Is Seidl's plan optimal for three particles with a Gaussian repulsion?

On a continuous line, the unit cells from x = 0 to 9 have constant densities ρ = A 0.1, B 0.1, C 0.1, D 0.15, E 0.2, F 0.35, G 0.55, H 0.9, J 0.55. Pairs at distance d repel with w = exp(−d²/42.25). V is the least mean repulsion of any plan, a joint distribution of the 3 positions with density ρ.

Bounds on V are rounded outwards (lower ones down, upper ones up), and percentages come from the printed numbers. Numbers after “at least” are rounded down, and those after “within” up, as is the constant κ.

With ∫xρ = 18.8 and ∫x²ρ = 131.200, the mean d² of a pair is at most (131.200 − 353.44/3) ≈ 13.39, which would need a fixed centre of mass. As w is falling and convex in d², V ≥ 2.185.

The running totals of ρ are 0.1, 0.2, 0.3, 0.45, 0.65, 1, 1.55, 2.45, 3. Seidl's plan puts particles where they reach t, t + 1 and t + 2, for t uniform in (0, 1), moving linearly through
t | positions | repulsion, at the unrounded positions
0 | 0, 6, 7.5 | 1.639
0.1 | 1, 6.18, 7.61 | 1.838
0.2 | 2, 6.36, 7.72 | 2.055
0.3 | 3, 6.55, 7.83 | 2.279
0.45 | 4, 6.82, 8 | 2.481
0.55 | 4.5, 7, 8.18 | 2.556
0.65 | 5, 7.11, 8.36 | 2.629
1 | 6, 7.5, 9 | 2.704
Integrating over t gives V ≤ 2.387005. The plan would be optimal if w were convex in d, but w is concave below d ≈ 4.60. The tangent at d = 7.29 stays under w down to 0, and using it on that stretch makes w convex and gives V ≥ 2.142278. The two differ because neighbours come within 1.19.

A plan on cell centres becomes a continuous one, with the same distances, when all particles slide together across their cells. This one gives V ≤ 2.358:
probability | cells | d | repulsion, rounded
0.1 | AHH | 7, 7, 0 | 0.31356 + 0.31356 + 1.00000 = 1.62712
0.1 | BHH | 6, 6, 0 | 0.42653 + 0.42653 + 1.00000 = 1.85306
0.1 | CHH | 5, 5, 0 | 0.55338 + 0.55338 + 1.00000 = 2.10676
0.15 | DHH | 4, 4, 0 | 0.68475 + 0.68475 + 1.00000 = 2.36950
0.2 | EGJ | 2, 4, 2 | 0.90967 + 0.68475 + 0.90967 = 2.50409
0.35 | FGJ | 1, 3, 2 | 0.97661 + 0.80814 + 0.90967 = 2.69442

For a lower bound, take any plan and round each coordinate up or down at random, independently and without bias, to a mesh of spacing h. That adds a variance of h²/6 on average, so if w″ ≤ κ the repulsion rises by at most κh²/6 for each pair, or κh²/2 in all. Here w″ peaks at d² = 63.375, and κ = 0.0212 suffices. Whatever the plan, each cell's weight goes equally to its ends, giving node occupations m. So for any potential u on the nodes, the rounded plan costs at least the mesh bound, Σmu + min(repulsion − Σu), minimized over all their configurations. For h = 1, with an optimal u rounded:
x = 0, 1, 2, 3, 4, 5, 6, 7, 8, 9: m = 0.05, 0.1, 0.1, 0.125, 0.175, 0.275, 0.45, 0.725, 0.725, 0.275; u = 0, 0.207, 0.446, 0.705, 0.959, 1.184, 1.331, 1.358, 1.25, 1.051
Rounded down, Σmu is 3.4256 and the minimum is −1.0983, with particles at 1, 7 and 8.

Finer meshes, with upper bounds from sliding plans across cells of side h (the best of which stands for V in gap/V), give
h | nodes | mesh bound | κh²/2, rounded up | V ≥ | V ≤ | gap/V | time
1 | 10 | 2.327 | 0.011 | 2.316 | 2.358 | 1.8% | 0.01 s
1/2 | 19 | 2.3406 | 0.0027 | 2.3379 | 2.3487 | 0.46% | 0.01 s
1/4 | 37 | 2.34398 | 0.00067 | 2.34331 | 2.34610 | 0.12% | 0.03 s
1/8 | 73 | 2.34491 | 0.00017 | 2.34474 | 2.34545 | 0.030% | 0.1 s
1/16 | 145 | 2.345155 | 0.000042 | 2.345113 | 2.345284 | 0.0073% | 0.5 s
1/32 | 289 | 2.345212 | 0.000011 | 2.345201 | 2.345246 | 0.0019% | 3 s

In the finest mesh plan, particles can coincide, and the centre of mass has variance 0.30, against 0.75 in Seidl's. A particle's mean distance to its nearest neighbour, by its cell, is (uncertified)
cell | A | B | C | D | E | F | G | H | J
Seidl's plan | 5.59 | 4.77 | 3.95 | 3.18 | 2.48 | 1.81 | 1.31 | 1.34 | 1.31
mesh plan | 6.72 | 5.90 | 5.04 | 3.72 | 2.36 | 0.64 | 0.81 | 0.49 | 1.98

The best of these bounds are 2.345201 ≤ V ≤ 2.345246, so Seidl's plan is too high by at least 1.7%. Changing the range in w = exp(−d²/s), and taking the better of the mesh h = 1/16 and the bounds from Seidl's plan:
s | V ≥ | V ≤ | Seidl's plan | which is
4 | 0.89221 | 0.89302 | 0.89577 | too high by at least 0.30%
16 | 1.7863 | 1.7868 | 1.8209 | too high by at least 1.9%
110.25 | 2.6949 | 2.6951 | 2.7269 | too high by at least 1.1%
380.25 | 2.90044 | 2.90047 | 2.91476 | too high by at least 0.49%